A donor in a parabolic wire

The confinement has ω_x = 0.1 and ω_y = 0.5. In effective atomic units and without spin, H = ½p² + 0.005x² + 0.125y² − 1/r. Enclose E, the lowest level with odd parity under x → −x, odd parity under y → −y and even parity under z → −z, in the 3D continuum.

Bounds, including intermediate ones, are rounded outwards (lower ones down, upper ones up). Gaps and percentages come from the printed numbers.

Expanded, H = H₀ − 1/r with H₀ = ½p² + 0.005x² + 0.125y². Its normal modes have Ω = 0.1 along x, with one quantum of 0.1 for the odd parity; Ω = 0.5 along y, with one quantum of 0.5 for the odd parity, and motion along z is free. So its spectrum in the sector starts at E₀ = 0.9.

Dropping the harmonic terms leaves the Coulomb level n = 3, so E ≥ −1/18. Giving 0.155p² to the attraction puts its level n = 3 at −(1/18)/0.31. Then H₀ − 0.155p² starts at 0.9·√0.69 ≥ 0.7475. Together, E ≥ 0.5682. From above, the trial function r² e^(−λr) with nℓ, abs(m) = 3d, 2 has ⟨H⟩ = 0.5λ² − (1/3)λ + 0.78/λ², and λ = 1.2 gives E ≤ 0.8617.

To prove E ≥ ε, show that H − ε has no negative eigenvalue. For a share t of the kinetic energy, write H − ε = [t(p² + λ²)/2 − 1/r] + W. The bracket is diagonal in the Sturmians, which are Coulomb functions with the common exponent λ and ⟨1/r⟩ = 1. Its entries are tλn − 1, with n = radial nodes + ℓ + 1, so only the first few are negative. If W ≥ 0, then W ≥ WP(PWP)⁻¹PW for any projector P (Aronszajn), and with P on a few Sturmians that leaves a finite matrix. For one function φ, with w = ⟨s, Wφ⟩ on each Sturmian s, the determinant changes sign, so that one negative eigenvalue is lifted, if ⟨φ, Wφ⟩ + Σw²/(tλn − 1) < 0. Sturmians left out of a table have w = 0.

Take t = 0.22, λ = 1.3 and ε = 0.608. Then H₀ − 0.11p² starts at 0.9·√0.78 ≥ 0.79485. That is at least ε + tλ²/2 = 0.7939, so W ≥ 0. For the single Sturmian φ with nℓ, abs(m) = 3d, 2,
  Wφ = [3.042/r − 1.453 + 0.005x² + 0.125y²]φ.
The table has each operator's element between s and φ at λ = 1. By scaling, w is their sum with the weights −1.453/1.3 ≈ −1.1177, 0.005/1.3³ ≈ 0.0022758 and 0.125/1.3³ ≈ 0.056896, plus 3.042 for s = φ.
s (nℓ, abs(m)) | overlap | x² | y² | w | tλn − 1 | w²/(tλn − 1)
3d, 2 | 3 | 18 | 18 | 0.7540 | −0.142 | −4.004
4d, 2 | −√6/2 | −9√6 | −9√6 | 0.06443 | 0.144 | 0.02883
5d, 2 | 0 | 18√21/7 | 18√21/7 | 0.6973 | 0.43 | 1.131
5g, 4 | 0 | 15 | −15 | −0.8193 | 0.43 | 1.561
5g, 2 | 0 | −15√7/7 | −15√7/7 | −0.3355 | 0.43 | 0.2618
6d, 2 | 0 | −9√14/14 | −9√14/14 | −0.1423 | 0.716 | 0.02828
6g, 4 | 0 | −3√10/2 | 3√10/2 | 0.2591 | 0.716 | 0.09376
6g, 2 | 0 | 3√70/14 | 3√70/14 | 0.1061 | 0.716 | 0.01572
The last column and ⟨φ, Wφ⟩ = 0.7540 add up to −0.13 < 0. That lifts the bracket's only negative entry, so E ≥ 0.608.

Now P takes all Sturmians with n ≤ N. The upper bound is Rayleigh–Ritz's in the same shells, with its own λ, and both are checked in interval arithmetic.
N | functions | λ | t | lower | upper | gap/binding | seconds, given λ
3 | 1 | 1.4 | 0.2 | 0.608 | 0.87 | 1.1 | 0.01
4 | 2 | 1.8 | 0.14 | 0.607 | 0.82 | 0.88 | 0.01
5 | 5 | 1.5 | 0.165 | 0.633 | 0.710 | 0.32 | 0.01
7 | 14 | 1.5 | 0.158 | 0.645 | 0.672 | 0.11 | 0.02
9 | 30 | 2 | 0.101 | 0.6513 | 0.6616 | 0.042 | 0.02
12 | 70 | 1.5 | 0.153 | 0.6556 | 0.65819 | 0.011 | 0.04
16 | 168 | 2 | 0.098 | 0.65698 | 0.657296 | 0.0013 | 0.07
22 | 440 | 2 | 0.098 | 0.6572100 | 0.6572197 | 4.0e-5 | 0.5
λ and t are only roughly tuned in each row, so a row can do worse than an earlier bound. The binding energy obeys 0.2427803 ≤ E₀ − E ≤ 0.2427900, and relative gaps use its lower end. The earlier lower bounds fall short of the best upper one by 294% (free atom), 37% (shared kinetic energy) and 20% (one-function projection). For a host like InP (mass 0.08, permittivity 12.5) the energy unit is 13.9 meV, so this level lies about 3.37 meV below E₀.

Keeping only the lowest angular momenta, at N = 16 and the same λ, with t searched afresh:
max ℓ | its weight in ψ at N = 22 (uncertified) | lower | upper
2 | 0.7326 | 0.609 | 0.81
4 | 0.2084 | 0.639 | 0.697
6 | 0.0465 | 0.6498 | 0.669
8 | 0.0098 | 0.6542 | 0.6606
10 | 0.0021 | 0.6559 | 0.65816

The best Ritz function's moments (uncertified), with the first trial's in brackets, are ⟨1/r⟩ ≈ 0.297 (0.400), ⟨x²⟩ ≈ 9.24 (4.17), ⟨y²⟩ ≈ 2.85 (4.17) and ⟨z²⟩ ≈ 4.36 (1.39).

Other levels, bounded the same way:
sector | level | lower | upper | level − E ≥ | ≤
even in x, even in y, even in z | 1 | −0.40742 | −0.40741 | −1.06464 | −1.06462
even in x, even in y, odd in z | 1 | 0.08226 | 0.08230 | −0.57496 | −0.57491
odd in x, even in y, even in z | 1 | 0.11163 | 0.11164 | −0.54559 | −0.54557

Varying a factor on the confining frequencies:
factor | E₀ | binding at least | at most
0.3 | 0.27 | 0.15458 | 0.15459
0.7 | 0.63 | 0.21159 | 0.21161
1 | 0.9 | 0.24278 | 0.24279
1.4 | 1.26 | 0.27696 | 0.27707